An electron outside a neutral metal sphere

The sphere has radius a = 60 and charge 0, and the electron has ℓ = 4. At height z, with the centrifugal term included, v = 0.25/z − 0.25/(z + 120) − 40/(z + 60)². In atomic units H = −½ d²/dz² + V on the continuum z > 0, with a hard wall at 0 and V = −v. Enclose E, the second level.

Bounds are rounded outwards (lower ones down, upper ones up). Gaps come from the printed numbers.

Near 0, v ≈ 0.25/z − 19/1440, and far out v ≈ −10/(z + 60)² + 108000/(z + 60)⁴.

Some values, each from the unrounded v:
z | z·v | V
1 | 0.237 | −0.237
3 | 0.214 | −0.0712
8 | 0.165 | −0.0206
20 | 0.0893 | −0.00446
30 | 0.0519 | −0.00173
50 | 0.0112 | −2.24e-4
80 | −0.0133 | 1.66e-4
200 | −0.0246 | 1.23e-4

Temple's E ≥ ⟨H⟩ − variance/(ρ − ⟨H⟩) needs a floor ρ under all but two levels. Counting nodes in a staircase below V gives ρ = −0.000084.

Lehmann's and Ritz's bounds from z (1 + (α − 0.25)z)exp(−αz), with a geometric sequence of α chosen afresh in each row. The moments (uncertified) are Ritz's, and the variance is that of the mixture with the highest Temple bound. Gaps are relative to the binding at the best upper bound.
functions | first α | ratio | ⟨z⟩ | ⟨v⟩ | variance | lower | upper | gap/binding | seconds, given the α
2 | 0.089 | 2 | 30.6 | 0.00505 | 4.0e-8 | −0.000653 | −0.000570 | 0.14 | 0.02
3 | 0.055 | 2 | 34.3 | 0.00435 | 4.0e-9 | −0.0006001 | −0.0005925 | 0.013 | 0.02
4 | 0.06 | 1.5 | 33.8 | 0.00436 | 1.2e-9 | −0.0005958 | −0.0005936 | 0.0037 | 0.02
6 | 0.05 | 1.5 | 33.9 | 0.00434 | 3.5e-12 | −0.0005938164 | −0.0005938096 | 1.1e-5 | 0.03
9 | 0.04 | 1.3 | 33.9 | 0.00434 | 4.6e-15 | −0.0005938102185 | −0.0005938102101 | 1.4e-8 | 0.04

So −0.0005938102185 ≤ E ≤ −0.0005938102101. Half of the variance comes from z < 57 with two functions, and from z < 32 with 9. The state is bound by about 16.2 meV, 1.8 nm above the wall on average.

Some low levels:
level | lower | upper
1 | −0.02003915 | −0.02003914
2 | −0.00059382 | −0.00059381
Two more cases were skipped as too weakly bound, if bound at all.